Cutting an acyclic C₁₄H₁₆ non-Kekulé diradical into fragments: lower bounds in the Hubbard model

The molecule is C₁₄H₁₆, with the SMILES [CH2]C(=C)C(C=C)=CC([CH2])=C(C=C)C=C. Its 14 carbons, numbered in that order, have one π orbital each, and the 13 bonds are 1–2–3, 4–5–6, 7–8–9, 10–11–12, 13–14, 2–4, 4–7, 8–10 and 10–13. The Hamiltonian is H = −t Σ hᵢⱼ + U Σ nᵢ↑nᵢ↓, where hᵢⱼ = Σσ (c†ᵢσ cⱼσ + h.c.) hops along a bond. Here t = 1 and U = 4, so energies are in units of t.

We bound E₀, the lowest energy of this finite lattice model with 14 π electrons, using interacting pieces of at most six atoms.

Bounds are rounded outwards (lower ones down, upper ones up, after a tiny safety margin that can shift even round values). Gaps and percentages come from the printed numbers.

From above, the best determinant found, which breaks spin symmetry with |n↑ − n↓| up to 0.89, gives −6.016 and a matrix-product state of bond dimension 200 gives E₀ ≤ −7.365, with a hopping energy of −12.4. For a lower bound, put xᵢ = nᵢ − 1 and qᵢ = xᵢ²/2. Since Σxᵢ = 0, the on-site terms equal 4Σqᵢ. If H is cut into pieces, E₀ is at least the sum of their lowest eigenvalues, each taken over all electron numbers N and spins S (Anderson's bound).

Start with the bonds. Each term is shared equally among those of the 13 pieces that contain it. Like pieces share a row.

piece | how many | N, S | energy ≥
−h₁₂ + 4q₁ + (4/3)q₂ | 3 | 2, 0 | −1.07037
−h₂₄ + (4/3)(q₂ + q₄) | 2 | 2, 0 | −1.44152
−h₄₅ + (4/3)q₄ + 2q₅ | 5 | 2, 0 | −1.33334
−h₅₆ + 2q₅ + 4q₆ | 3 | 2, 0 | −1.00001

So E₀ ≥ −3×1.07037 − 2×1.44152 − 5×1.33334 − 3×1.00001 = −15.76088. The pieces' ground states disagree: ⟨q₂⟩ is 0.111 in {1, 2} but 0.171 in {2, 4} (the symmetry-averaged trial state has 0.120). Moving a little of a term to the piece where it contributes the higher energy raises the sum.

The next table tunes the shares, then adds a free-electron piece that spans the whole graph (its minimum is −Σ|one-electron levels|), and then lets overlapping pieces trade terms Sᵢ·Sⱼ, xᵢxⱼ and longer hops that cancel in the sum. A piece that lies inside a larger one is dropped.

pieces | how many | atoms in each | equal | tuned | free piece | trades | gap/hopping energy | seconds
bonds | 13 | 2 | −15.761 | −15.530 | −12.391 | −12.391 | 41% | 1.0
stars (an atom and its neighbours) | 8 | 3–4 | −9.358 | −8.148 | −8.148 | −8.096 | 5.9% | 1.6
connected triples | 16 | 3 | −10.742 | −9.487 | −9.454 | −9.361 | 16% | 2.3
connected sets of four | 22 | 4 | −10.811 | −8.146 | −8.146 | −7.991 | 5.0% | 8.3
bonds with all their neighbours | 7 | 5–6 | −9.588 | −7.852 | −7.852 | −7.754 | 3.1% | 13

For the bonds with all their neighbours, the three steps remove 78%, 0% and 4% of the equal shares' gap.

Here is a whole certificate on the bonds with all their neighbours, with the shares from the column “tuned” rounded. Two pieces are left with no terms. Copies are images under the symmetries of H. A piece's slack is its mean in the symmetry-averaged trial state less its bound.

piece | copies | N, S | energy ≥ | slack
−(h₁₂ + h₂₃) − 0.8h₂₄ − 0.2h₄₅ − 0.3h₄₇ + 4(q₁ + q₂ + q₃) + 1.9q₄ | 1 | tie, 5 to 7 electrons | −1.890 | 0.068
−0.2h₂₄ − 0.8h₄₅ − 0.3h₄₇ − h₅₆ + 2.2q₄ + 4(q₅ + q₆) + 0.4q₇ | 1 | 5, 1/2 | −1.409 | 0.067
−0.4h₄₇ − (h₇₈ + h₈₉) − 0.6h₈,₁₀ − 0.1q₄ + 3.6q₇ + 4.2q₈ + 4q₉ + 0.2q₁₀ | 1 | 5, 1/2 | −1.774 | 0.162
−0.2(h₈,₁₀ + h₁₀,₁₃) − 0.8h₁₀,₁₁ − h₁₁,₁₂ − 0.1q₈ + 1.9q₁₀ + 3.8q₁₁ + 4q₁₂ + 0.2q₁₃ | 2 | 4, 0 or 6, 0 | −1.402 | 0.107

So E₀ ≥ −1.890 − 1.409 − 1.774 − 2×1.402 = −7.877. The slacks of all copies add up to 0.511, which is this certificate's gap up to rounding, and 42% of that lies in the piece on {8, 10, 11, 12, 13} and its image. The best entry in the table of all the cuts gives −7.754 ≤ E₀ ≤ −7.365.